Barta's bound for the XXZ model on a polyhedron of 8 quadrilaterals and 4 pentagons

For 16 spins 1/2, H = Σ (−SᵢˣSⱼˣ − SᵢʸSⱼʸ + SᵢᶻSⱼᶻ) over 26 bonds: the path 1–2–…–16, 1–4, 1–6, 2–15, 3–11, 4–10, 5–8, 6–14, 7–13, 9–12, 11–16, 13–16. Bound the lowest energy E with total Sᶻ = 0, and the step from E to the lowest energy with Sᶻ = 1.

Bounds are rounded outwards (lower ones down, upper ones up) unless marked “about”. Errors and the step's range come from the printed bounds.

Every exchange element is −1/2, though the graph has odd loops, so E ≥ min Hψ/ψ for any ψ > 0 on the 12,870 configurations with 8 spins down. If a counts antiparallel bonds, ψ = 1 has Hψ/ψ = 6.5 − a. As a is at most 24 and averages 26×2×8×8/(16×15) = 208/15, −17.5 ≤ E ≤ −7.366.

Take ψ = tᵃ with t = 1.26. Exchanging an antiparallel bond's spins adds −½t^(the change in a) to the diagonal energy. The worst configuration at each a:
a | configurations | down spins of the worst | Hψ/ψ
24 | 2 | {2,4,6,8,9,11,13,15} | −5.5 − ½(8t⁻² + 16t⁻⁵) ≥ −10.539
22 | 20 | {1,3,5,7,9,11,13,15} | −4.5 − ½(4t⁻¹ + 4t⁻² + 8t⁻³ + 6t⁻⁴) ≥ −10.537
21 | 24 | {2,4,5,7,9,11,13,15} | −4 − ½(2t + 2 + 2t⁻¹ + 4t⁻² + 4t⁻³ + 3t⁻⁴ + 4t⁻⁵) ≥ −10.539
20 | 136 | {1,3,5,7,9,11,13,14} | −3.5 − ½(t² + t + 1 + 4t⁻¹ + 3t⁻² + 5t⁻³ + 3t⁻⁴ + 2t⁻⁵) ≥ −10.116
19 | 232 | {1,2,5,7,10,11,12,14} | −3 − ½(t³ + t + 4 + 3t⁻¹ + 3t⁻² + 4t⁻³ + 3t⁻⁵) ≥ −10.238
18 | 400 | {1,2,5,8,10,11,13,14} | −2.5 − ½(6 + 12t⁻¹) ≥ −10.262
17 | 992 | {1,3,6,8,9,11,13,14} | −2 − ½(t⁴ + 3t + 4 + 4t⁻¹ + 2t⁻² + 3t⁻³) ≥ −10.118
16 | 1220 | {2,5,6,7,10,11,12,15} | −1.5 − ½(8t + 8) ≥ −10.540
15 | 1848 | {1,3,4,8,11,12,13,14} | −1 − ½(3t² + 8t + 1 + 3t⁻²) ≥ −9.867
14 | 2344 | {2,3,6,7,8,10,11,14} | −0.5 − ½(4t³ + 4t + 6) ≥ −10.021
13 | 1944 | {2,3,5,6,7,11,12,13} | −½(t⁴ + 2t³ + 2t² + 6t + 2) ≥ −9.629
12 | 1716 | {3,4,6,7,10,11,13,14} | 0.5 − ½(4t⁴ + 8t) ≥ −9.581
11 | 1048 | {1,2,3,7,8,9,12,13} | 1 − ½(3t⁴ + 4t³ + 4t) ≥ −9.302
10 | 536 | {1,2,6,7,9,12,13,14} | 1.5 − ½(4t⁵ + 4t² + 2) ≥ −9.027
9 | 240 | {1,3,4,5,6,10,11,14} | 2 − ½(t⁵ + 2t⁴ + 3t³ + 3t²) ≥ −7.491
8 | 148 | {1,4,5,6,8,9,10,14} | 2.5 − ½(2t⁵ + 2t⁴ + 2t³ + 2t²) ≥ −6.785
7 | 8 | {1…5,8,9,10} | 3 − ½(3t⁴ + 4t³) ≥ −4.782
6 | 12 | {1…8} | 3.5 − ½(4t⁵ + 2t⁴) ≥ −5.373
So E ≥ −10.540. Raising t worsens the row a = 16, and lowering it a = 24. Numerically, those values of a hold 11% and 3.5% of the true state's weight.

For comparison, H is half the sum of the stars of 3 and 4 bonds around every site, with the minima −(3 + 2)/4 and −(4 + 2)/4, so E ≥ ½(−12×1.25 − 4×1.5) = −10.5.

The eigenvector certifies −9.47121 ≤ E ≤ −9.47120. Barta's and Rayleigh's bounds, each optimized, with parameters counted after symmetry and errors relative to that upper end:
  tᵃ (1 parameter): −10.540 (11%) and −9.264 (2.2%)
  a factor per bond (4 parameters): −10.318 (8.9%) and −9.294 (1.9%)
  + pairs at distance 2 (12 parameters, 0.1 s): −10.147 (7.1%) and −9.395 (0.80%)
  + all pairs (18 parameters, 0.2 s): −9.995 (5.5%) and −9.415 (0.59%)
Rayleigh's best t is about 1.361, and at its unrounded value Barta's bound is about −12.6.

With 7 spins down, such functions give [−9.654, −9.097]. So by them alone the step lies between −9.654 + 9.415 = −0.239 and −9.097 + 9.995 = 0.898, which doesn't even show its sign. That sector's eigenvector certifies [−9.14137, −9.14136], and the two eigenvectors narrow the difference to [0.32983, 0.32985].